Sturmian bounds for He₂H₂⁵⁺ as a rhombus

Nuclei 1,2 (charge 2) are at height z = 0, 1 from the z axis, at azimuths 0° and 180°; nucleus 3 (charge 1) is at (0,0,1.2); nucleus 4 (charge 1) is at (0,0,−1.2). They are held fixed. An electron in ℝ³, at distances r₁, …, r₄ from them, has H = −½Δ − 2/r₁ − 2/r₂ − 1/r₃ − 1/r₄ in atomic units. We enclose its ground energy E.

Bounds are rounded outwards (lower ones down, upper ones up), and the ratios Mv/v up for E's lower bound and down for its upper one. Gaps and percentages of −E come from the printed bounds.

The point group D₂h makes the sites within {1,2} and {3,4} equivalent. The table gives the distances Rᵢⱼ, the potential of the other charges Zⱼ, and ⟨H⟩ (rounded up) in each nucleus's own 1s orbital. Distances, overlaps and matrices are shown rounded, but used unrounded.
site | to 1 | to 2 | to 3 | to 4 | Σ Zⱼ/Rᵢⱼ | 1s energy
1 | 0 | 2 | 1.56 | 1.56 | 2.28 | −4.26
3 | 1.56 | 1.56 | 0 | 2.4 | 2.98 | −3.17
Site 1 gives E ≤ −4.26, and merging all 6 units of charge gives E ≥ −18.

In the inner product of −½Δ + k²/2, k/rᵢ = Σₙ Pᵢₙ/n, where Pᵢₙ projects on the n² Sturmians of shell n about site i (hydrogen orbitals, all with exponent k). So H ≥ −k²/2 exactly when K = Σ ZᵢPᵢₙ/n is at most k (Birman–Schwinger). Past shell N, replacing 1/n by 1/(N+1) raises K and gives a lower bound on E, while replacing it by 0 gives an upper bound. As Σₙ Pᵢₙ = 1, either leaves a finite matrix.

For N = 1, K ≤ 3 + ½Σ ZᵢPᵢ₁, and that sum's nonzero eigenvalues are those of Mᵢⱼ = S(Rᵢⱼ)Zⱼ, with the overlap S(R) = (1+kR)e^(−kR). For a positive v, the top one lies between the least and greatest (Mv)ᵢ/vᵢ (Collatz–Wielandt). At k = 4.1, S(1.56) = 0.012, S(2) = 0.0025 and S(2.4) = 0.00058. Here are M, with its columns summed over equivalent sites, and a v:
M | 1,2 | 3,4 | v | Mv/v
1 | 2.005 | 0.024 | 1 | 2.030
3 | 0.049 | 1.001 | 1 | 1.050
So K ≤ 3 + 2.030/2 ≤ 4.1, and E ≥ −8.405.
For the upper bound, K ≥ Σ ZᵢPᵢ₁. At k = 2.2, S(1.56) = 0.143, S(2) = 0.066 and S(2.4) = 0.032. Here are M, with its columns summed over equivalent sites, and a v:
M | 1,2 | 3,4 | v | Mv/v
1 | 2.133 | 0.286 | 3 | 2.227
3 | 0.571 | 1.032 | 1 | 2.745
So K reaches 2.227 ≥ 2.2, and E ≤ −2.42.

For N = 2, K ≤ 2 + Σ Zᵢ(2Pᵢ₁/3 + Pᵢ₂/6). The ground state is positive, hence symmetric, which leaves 6 functions: the 1s, the 2s and the 2p that points away from the centroid, each summed over equivalent sites and divided by the root of their number. With w = kR, overlaps along a bond are e^(−w) times −2w²/3 (1s, 2s), 1+w−2w²/3+w³/3 (2s, 2s), 2w(1+w)/3 (1s, facing 2p), w(1+w−w²)/3 (2s, facing 2p), 1+w−w³/3 (parallel 2pσ) and 1+w+w²/3 (2pπ). At k = 3.4, let G be the Gram matrix, and d be 3.4 − 2 divided by 2Zᵢ/3 or Zᵢ/6. Then G ≤ diag(d) proves K ≤ k.
G | 1s on 1,2 | 2s on 1,2 | 2p on 1,2 | 1s on 3,4 | 2s on 3,4 | 2p on 3,4 | d
1s on 1,2 | 1.009 | −0.034 | −0.039 | 0.062 | −0.186 | −0.170 | 1.05
2s on 1,2 | −0.034 | 1.091 | 0.097 | −0.186 | 0.370 | 0.294 | 4.2
2p on 1,2 | −0.039 | 0.097 | 1.108 | −0.141 | 0.245 | 0.288 | 4.2
1s on 3,4 | 0.062 | −0.186 | −0.141 | 1.003 | −0.013 | −0.014 | 2.1
2s on 3,4 | −0.186 | 0.370 | 0.245 | −0.013 | 1.042 | 0.045 | 8.4
2p on 3,4 | −0.170 | 0.294 | 0.288 | −0.014 | 0.045 | 1.049 | 8.4
diag(d) − G has the positive pivots 0.0413, 3.08, 3.05, 0.971, 6.23 and 6.22, so E ≥ −5.78.

More shells, with k tuned, give these bounds in interval arithmetic. Only functions invariant under D₂h are needed, as the ground state is positive.
N | functions | tail 6/(N+1) | lower | upper | gap/(−E) | time
1 | 2 | 3 | −8.02 | −2.51 | 120% | 30 ms
2 | 6 | 2 | −5.68 | −3.31 | 52% | 20 ms
3 | 14 | 3/2 | −4.94 | −4.10 | 18% | 20 ms
4 | 26 | 6/5 | −4.75 | −4.41 | 7.4% | 20 ms
6 | 68 | 6/7 | −4.66 | −4.53 | 2.8% | 30 ms
8 | 140 | 2/3 | −4.626 | −4.570 | 1.2% | 50 ms
12 | 406 | 6/13 | −4.612 | −4.592 | 0.43% | 0.2 s
16 | 888 | 6/17 | −4.6075 | −4.5982 | 0.20% | 1.0 s
20 | 1650 | 2/7 | −4.6059 | −4.6006 | 0.12% | 3.5 s
From N = 12 to 20 the gap falls like N^−2.6. The upper bound passes site 1's −4.26 by N = 4. An uncertified Ritz calculation in 226 Gaussians gives −4.6038.

A cut only misprices the weight beyond it. Here, uncertified, are the N = 20 trial state's weights ⟨Pᵢₙ⟩ in percent, the Gaussians' ⟨1/rᵢ⟩ = −∂E/∂Zᵢ, and the same derivative of the N = 2 lower bound.
site | n=1 | 2 | 3 | 4 | 5 | n>5 | ⟨1/rᵢ⟩ | at N=2
1 | 37.9 | 17.8 | 16.5 | 13.2 | 5.6 | 9.0 | 1.19 | 2.10
3 | 6.2 | 21.2 | 35.1 | 20.4 | 5.8 | 11.3 | 0.741 | 1.09
So ⟨−½Δ⟩ ≈ −4.604 + 4×1.19 + 2×0.741 ≈ 1.6. Cutting only some sites from 16 shells to 2 drops the lower bound from −4.608 to −5.056 for {1,2} (9.7% of −E) and −4.887 for {3,4} (6.1%).

Changing the charge of {3,4}, at N = 16:
charge | E
0.25 | [−3.5331, −3.5236]
0.5 | [−3.8840, −3.8745]
0.75 | [−4.2417, −4.2323]
1 | [−4.6075, −4.5982]
1.25 | [−4.9835, −4.9745]
1.5 | [−5.3730, −5.3641]
E is concave in it, with slope −2⟨1/r₃⟩. So the chords from 1 to 0.5 and 1.25 prove 0.71 ≤ ⟨1/r₃⟩ ≤ 0.771.